Diamagnetism and the Landau bound combined

(a) A particle in the plane has H = Π² + V, where Π = p − A and ħ = 2m = 1. The field curl A is B = 3r/2 + 2, and V = 2r⁴. Enclose its lowest energy E₀ over all angular momenta.
(b) As in (a), with B = 9r/2 + 2.
(c) As in (a), with B = 6r + 2.

Bounds are rounded outwards (lower ones down, upper ones up). Gaps and percentages come from the rounded numbers as printed.

(a) As [Π₁, Π₂] = iB, Π² − B is a square. By the diamagnetic inequality also Π² ≥ div W − W² for any radial field W, with div W = W′ + W/r. Mixing them in shares θ and 1 − θ gives H ≥ U = V + θB + (1 − θ)(div W − W²).

θ = 1 has U = 2r⁴ + 3r/2 + 2, and so E₀ ≥ 2.

θ = 0 with W = r²/3 + 4r/3 has
  U = 2r⁴ + (−r⁴/9 − 8r³/9 − 16r²/9 + r + 8/3) = 17r⁴/9 − 8r³/9 − 16r²/9 + r + 8/3
  U − 21/8 = 17r⁴/9 − 8r³/9 − 16r²/9 + r + 1/24 = (r − 3/4)²(17r²/9 + 35r/18 + 2/27) + r²/432 + 5r/288 ≥ 0
so E₀ ≥ 21/8 > 2.62.

θ = 2/3 with W = r²/2 + 8r/3 has
  U = 2r⁴ + (2/3)(3r/2 + 2) + (1/3)(−r⁴/4 − 8r³/3 − 64r²/9 + 3r/2 + 16/3) = 23r⁴/12 − 8r³/9 − 64r²/27 + 3r/2 + 28/9
  U − 37/12 = 23r⁴/12 − 8r³/9 − 64r²/27 + 3r/2 + 1/36 = (r − 5/6)²(23r²/12 + 282r/125 + 1/25) + 223r³/4500 + 67r²/3600 ≥ 0
so E₀ ≥ 37/12 > 3.08.

Upper bound. Take A azimuthal, of size r²/2 + r. Radial states see the potential 9r⁴/4 + r³ + r². The state ψ = e^(−a²r²/2) has ⟨rⁿ⁺²⟩/⟨rⁿ⟩ = (n + 2)/(2a²) and ⟨r⟩ = √π/(2a), and kinetic energy a². So ⟨H⟩ = a² + 9/(2a⁴) + 3√π/(4a³) + 1/a², which has a minimum near a = 1.56, and a = 3/2 gives E₀ ≤ 9/4 + 8/9 + 2√π/9 + 4/9 = 43/12 + 2√π/9 < 3.98.

So 3.08 ≤ E₀ ≤ 3.98, a gap of 28% of ⟨Π²⟩ (3.27). Numerically (uncertified) E₀ ≈ 3.923. On the same scale the lower bounds 2.00, 2.62 and 3.08 miss it by 59%, 40% and 26%, and the upper by 1.7%.

(b) θ = 1 has U = 2r⁴ + 9r/2 + 2, and so E₀ ≥ 2.

θ = 0 with W = r²/3 + 4r/3 has
  U = 2r⁴ + (−r⁴/9 − 8r³/9 − 16r²/9 + r + 8/3) = 17r⁴/9 − 8r³/9 − 16r²/9 + r + 8/3
  U − 21/8 = 17r⁴/9 − 8r³/9 − 16r²/9 + r + 1/24 = (r − 3/4)²(17r²/9 + 35r/18 + 2/27) + r²/432 + 5r/288 ≥ 0
so E₀ ≥ 21/8 > 2.62.

θ = 3/4 with W = 4r + 1/4 has
  U = 2r⁴ + (3/4)(9r/2 + 2) + (1/4)(−16r² − 2r + 127/16 + 1/(4r)) = 2r⁴ − 4r² + 23r/8 + 223/64 + 1/(16r)
  r(U − 1567/384) = 2r⁵ − 4r³ + 23r²/8 − 229r/384 + 1/16 = (r − 3/4)²[(225/76)(r − 19/180)² + 2r³ + 3r²/76] + (125/576)(r − 9/20)² ≥ 0
so E₀ ≥ 1567/384 > 4.08.

Upper bound. Take A azimuthal, of size 3r²/2 + r. Radial states see the potential 17r⁴/4 + 3r³ + r². The state ψ = e^(−a²r²/2) has ⟨rⁿ⁺²⟩/⟨rⁿ⟩ = (n + 2)/(2a²) and ⟨r⟩ = √π/(2a), and kinetic energy a². So ⟨H⟩ = a² + 17/(2a⁴) + 9√π/(4a³) + 1/a², which has a minimum near a = 1.77, and a = 7/4 gives E₀ ≤ 49/16 + 2176/2401 + 144√π/343 + 16/49 < 5.04.

So 4.08 ≤ E₀ ≤ 5.04, a gap of 21% of ⟨Π²⟩ (4.60). Numerically (uncertified) E₀ ≈ 4.997. On the same scale the lower bounds 2.00, 2.62 and 4.08 miss it by 65%, 52% and 20%, and the upper by 0.93%.

(c) θ = 1 has U = 2r⁴ + 6r + 2, and so E₀ ≥ 2.

θ = 0 with W = r²/2 + 3r/2 has
  U = 2r⁴ + (−r⁴/4 − 3r³/2 − 9r²/4 + 3r/2 + 3) = 7r⁴/4 − 3r³/2 − 9r²/4 + 3r/2 + 3
  U − 9/4 = 7r⁴/4 − 3r³/2 − 9r²/4 + 3r/2 + 3/4 = r(r − 7/6)²(7r/4 + 31/12) + (67/48)(r − 13/18)² + 341/15552 ≥ 0
so E₀ ≥ 9/4 = 2.25.

θ = 2/3 with W = 7r/2 + 1/4 has
  U = 2r⁴ + (2/3)(6r + 2) + (1/3)(−49r²/4 − 7r/4 + 111/16 + 1/(4r)) = 2r⁴ − 49r²/12 + 41r/12 + 175/48 + 1/(12r)
  r(U − 73/16) = 2r⁵ − 49r³/12 + 41r²/12 − 11r/12 + 1/12 = (r − 2/3)²[(r − 1/4)²(2r + 21/8) + (25/24)(r − 3/20)²] + r³/12 + 19r²/432 ≥ 0
so E₀ ≥ 73/16 > 4.56.

Upper bound. Take A azimuthal, of size 2r² + r. Radial states see the potential 6r⁴ + 4r³ + r². The state ψ = e^(−a²r²/2) has ⟨rⁿ⁺²⟩/⟨rⁿ⟩ = (n + 2)/(2a²) and ⟨r⟩ = √π/(2a), and kinetic energy a². So ⟨H⟩ = a² + 12/a⁴ + 3√π/a³ + 1/a², which has a minimum near a = 1.87, and a = 9/5 gives E₀ ≤ 81/25 + 2500/2187 + 125√π/243 + 25/81 < 5.61.

So 4.56 ≤ E₀ ≤ 5.61, a gap of 20% of ⟨Π²⟩ (5.21). Numerically (uncertified) E₀ ≈ 5.530. On the same scale the lower bounds 2.00, 2.25 and 4.56 miss it by 68%, 63% and 19%, and the upper by 1.5%.